16 particles with the inverse-cube repulsion 1/r³ in a periodic 2D cell

16 identical classical particles lie in a periodic cell of area 16, which is a 1 : 2 rectangle. They and their images interact by v(r) = 1/r³. Enclose e₀, the least value of the energy per particle e.

Bounds, including those on the frustration, are rounded outwards (lower ones down, upper ones up). Gaps come from the printed bounds.

The edges are 2.828, 5.657, and the wave exp(2πik·x) with indices (n₁ n₂) has k² = q/32, where q = 4n₁² + n₂². Take Ewald's split v = s + w with s = ∫ exp(−τr²) τ^(1/2) dτ/Γ(3/2) over τ > π, and let a hat denote the Fourier transform. Then e = b + ½ Σ s(r) + ½ Σ m ŵ(k). The first sum is over a particle's partners and images, averaged over particles, and the second over k ≠ 0, with m = |Σ exp(2πik·x)|²/256. The constant is b = [ŵ(0) − w(0)]/2 = 4.18879. Both sums are nonnegative, so e₀ ≥ 4.188.

A Bravais lattice fits if its reciprocal basis has integer indices with determinant ±16. The best found are:
basis | q | first three r (partners) | ½ Σ s | ½ Σ m ŵ | e, at most
(2 −4) (1 6) | 32, 40 | 1 (2), 1.118 (4), 1.803 (4) | 0.1690 | 0.1094 | 4.4672
(2 4) (2 −4) | 32, 32 | 1 (4), 1.414 (4), 2 (4) | 0.20125 | 0.12677 | 4.5169
(1 5) (3 −1) | 29, 37 | 0.952 (2), 1.075 (2), 1.275 (2) | 0.20765 | 0.12943 | 4.5259
(2 3) (2 −5) | 25, 41 | 0.884 (2), 1.132 (2), 1.414 (2) | 0.293 | 0.171 | 4.653
None of 304 numerical descents beats the first.

Following Delsarte and Yudin, move a function g(x) = Σ g_k cos(2πk·x)/16 from the first sum to the second. Both stay nonnegative if g lies below s summed over images and g_k ≥ −ŵ(k), and the bound rises by [g₀ − g(0)]/2. Linear programs find g, and Taylor bounds on boxes prove the inequality. Gaps are relative to the 0.278 between b and the upper bound. Unused waves have g_k = 0, so their ½ Σ m ŵ is dropped, which is listed for the best trial on the same scale. The relaxed (dual) optimum can give an unused wave an impossible m ≤ −0.002, and the first with k² < 5.5 is named.
q up to | waves | lower bound | gap | dropped | violated | seconds
9 | 16 | 4.242 | 81% | 39% | m(1 3) = −0.63 | 0.1
20 | 36 | 4.330 | 49% | 39% | m(0 5) = −0.32 | 0.3
32 | 50 | 4.362 | 38% | 17% | m(3 2) = −0.048 | 0.4
68 | 112 | 4.4515 | 5.6% | under 0.1% | m(3 6) = −0.10 | 0.3
104 | 170 | 4.4547 | 4.5% | under 0.1% | m(3 9) = −0.043 | 1.0
160 | 256 | 4.4549 | 4.4% | under 0.1% | m(5 8) = −0.072 | 0.9
So 4.4549 ≤ e₀ ≤ 4.4672.

Some waves of the best certificate, with m averaged over those related by symmetry (uncertified; 0 means zero within the solvers' tolerance):
indices | number | q | k | ŵ | ŵ + g_k | m, relaxed | m, trial
(0 1) | 2 | 1 | 0.177 | 6.80 | 7.35 | 0 | 0
(0 2) | 2 | 4 | 0.354 | 3.24 | 3.56 | 0 | 0
(1 0) | 2 | 4 | 0.354 | 3.24 | 3.56 | 0 | 0
(1 4) | 4 | 20 | 0.791 | 0.281 | 0.164 | 0 | 0
(2 2) | 4 | 20 | 0.791 | 0.281 | 0.171 | 0 | 0
(0 5) | 2 | 25 | 0.884 | 0.147 | 0.0493 | 0 | 0
(2 3) | 4 | 25 | 0.884 | 0.147 | 0.0451 | 0 | 0
(1 5) | 4 | 29 | 0.952 | 0.0893 | 0 | 0.012 | 0
(2 4) | 4 | 32 | 1.000 | 0.0618 | 0 | 0.34 | 0.50
(0 6) | 2 | 36 | 1.061 | 0.0382 | 0 | 0.17 | 0
(3 0) | 2 | 36 | 1.061 | 0.0382 | 0 | 0.044 | 0
(3 1) | 4 | 37 | 1.075 | 0.0339 | 0 | 0.19 | 0
(1 6) | 4 | 40 | 1.118 | 0.0238 | 0 | 0.41 | 0.50
(3 2) | 4 | 40 | 1.118 | 0.0238 | 0 | 0.31 | 0.50
(2 5) | 4 | 41 | 1.132 | 0.0211 | 0 | 0.17 | 0
(3 3) | 4 | 45 | 1.186 | 0.0133 | 0.0028 | 0 | 0
(0 7) | 2 | 49 | 1.237 | 0.00836 | 0.018 | 0 | 0
(2 6) | 4 | 52 | 1.275 | 0.00594 | 0.013 | 0 | 0
(3 4) | 4 | 52 | 1.275 | 0.00594 | 0.0063 | 0 | 0
(1 7) | 4 | 53 | 1.287 | 0.00530 | 0.020 | 0 | 0
Over all waves, and from unrounded values, the trial's ½ Σ (ŵ + g_k) m is under 1% of the gap, and its pairs' s − g is the rest.

The infinite triangular crystal has e = 4.4464. This cell provably frustrates it, by between 0.0085 and 0.021 per particle.